Two-sided bounds on the ionization energies of GaN

GaN has a bond of 1.72 Å, with z pointing from Ga to N. Ĥ is the Coulomb Hamiltonian of 8 electrons (30 more are frozen) in 8 orbitals: 8σ² 9σ² 4π⁴ of Hartree–Fock (RHF) in cc-pVTZ, and the 4 virtual combinations closest to the STO-3G space. Its rounded integrals define a finite-basis problem, not the continuum one. Energies are in eV, with totals counted from E(RHF) = −1977.555 Eh. The Fock levels are 8σ −26.00 (74% on N), 9σ −11.12 (80% on Ga), 4π −10.44 (84% on N), 10σ 0.82 (58% on N), 5π 4.51 (85% on Ga) and 11σ 13.34 (59% on Ga). Percentages are uncertified weights of orbitals on atoms and, below, of vectors in excitations i → a of the RHF determinant (only the largest are listed).

ψ is the lowest of 492 ¹A₁ states (in C₂v). Bound the vertical ionization energies I₁ ≤ I₂ ≤ …, counted within each symmetry, to ²B₂ and ²A₁ states of GaN⁺ in the same orbitals, with trial spaces of up to n + 1 holes and n particles (1h, 2h1p, …) and sharp floors under higher levels. Bounds are rounded outwards. Widths are taken from the printed bounds; other table entries, intermediate steps and diagnostics use unrounded values.

As exceptions, the intervals for I + ε and comparisons between bounds come from the printed numbers. In the tables, the Ritz value θ₁ is an upper bound, and so is rounded up.

A converged Temple bound fixes ψ's energy at −3.4576. Counted from there, Ritz values θ_j are upper bounds on I_j. Let W be the Gram matrix of their residuals, with W₁₁ = σ₁². Let β_m be level m + 1, rounded down after an untimed diagonalization and proved by a Cholesky factorization, so that I_(m+1) ≥ β_m. If θ_m < β_m, the eigenvalues of the m×m matrix θ_j δ_jk − W_jk/√((β_m − θ_j)(β_m − θ_k)) are lower bounds on I₁ to I_m (Lehmann; Temple for m = 1).

²B₂ has 588 states, beginning with 63% 4π hole, 82% 9σ 4π → 10σ, 66% 4π³ → 10σ² and 27% 4π² → 5π, and β₁ = 11.99, β₂ = 13.12 and β₃ = 13.80. The bare 4π hole has θ = 10.442 + 3.458, and 48% of its variance is from 2h1p terms; its largest part is 22% 4π² → 5π. At 4h3p, θ₁ = 8.718, θ₂ = 12.052, W₁₁ = 2.667, W₂₂ = 2.909 and |W₁₂| = 0.4194. Temple gives I₁ ≥ 8.718 − 2.667/(11.99 − 8.718) ≈ 7.90. For m = 2 the diagonal is 8.718 − 2.667/4.402 = 8.11 and 12.052 − 2.909/1.068 = 9.33, and the coupling 0.4194/√(4.402×1.068) = 0.193, so I₁ ≥ 8.08 and I₂ ≥ 9.35.
space | size | ms | θ₁ | σ₁ | I₁ ≥ (m = 1) | I₁ ≥ (m = 2) | I₁ ≥ (m = 3) | I₂ without β₁
1h | 1 | 1 | 13.91 | 10.4 | – | – | – | –
2h1p | 17 | 3 | 10.49 | 6.20 | −14.96 | – | – | ≤ 13.44
3h2p | 103 | 3 | 9.18 | 4.26 | 2.71 | −17.54 | – | [4.57, 12.56]
4h3p | 294 | 10 | 8.72 | 1.63 | 7.90 | 8.08 | −57.23 | [9.35, 12.06]
5h4p | 485 | 24 | 8.68 | 0.786 | 8.48 | 8.53 | 8.54 | [11.78, 12.00]
6h5p | 571 | 37 | 8.6646 | 0.149 | 8.6578 | 8.6595 | 8.6602 | [11.9826, 11.9915]
At 6h5p, m = 3 is 1.5 times as tight as Temple. At 4h3p, m = 3 is 80 times looser than Temple.

²A₁ has 616 states, beginning with 66% 4π² → 10σ, 57% 4π² → 10σ, 72% 9σ hole and 54% 9σ 4π² → 10σ², and β₁ = 11.03, β₂ = 12.31 and β₃ = 14.75. The bare 9σ hole has θ = 11.120 + 3.458, and 19% of its variance is from 2h1p terms; its largest part is 26% 9σ 4π² → 5π². At 4h3p, Temple gives I₁ ≥ 10.544 − 2.101²/(11.03 − 10.544) > 1.45.
space | size | ms | θ₁ | σ₁ | I₁ ≥ (m = 1) | I₁ ≥ (m = 2) | I₁ ≥ (m = 3) | I₃ without β₂
1h | 2 | 2 | 14.58 | 7.39 | – | – | – | –
2h1p | 22 | 2 | 13.68 | 7.87 | – | – | −324 | [−44.05, 14.58]
3h2p | 112 | 3 | 11.08 | 4.28 | – | −19.41 | 5.37 | [7.15, 12.61]
4h3p | 308 | 10 | 10.55 | 2.10 | 1.45 | 6.52 | 9.49 | [10.54, 12.43]
5h4p | 504 | 26 | 10.432 | 0.454 | 10.087 | 10.322 | 10.384 | [11.95, 12.34]
6h5p | 594 | 40 | 10.4292 | 0.0938 | 10.4144 | 10.4244 | 10.4271 | [12.302, 12.318]
At 4h3p, m = 3 is 8.6 times as tight as Temple.

The best bounds, including those from β, compare with Koopmans' theorem (ε is the Fock level, as rounded) as follows, for the distinct tabulated levels enclosed to within 2 eV:
state | largest part | I | width/I | Koopmans' −ε | I + ε
1 ²B₂ | 63% 4π hole | [8.6602, 8.6646] | 0.051% | 10.44 | [−1.7798, −1.7754]
1 ²A₁ | 66% 4π² → 10σ | [10.4271, 10.4292] | 0.020% | – | –
2 ²B₂ | 82% 9σ 4π → 10σ | [11.99, 11.9915] | 0.013% | – | –
3 ²A₁ | 72% 9σ hole | [12.31, 12.318] | 0.065% | 11.12 | [1.190, 1.198]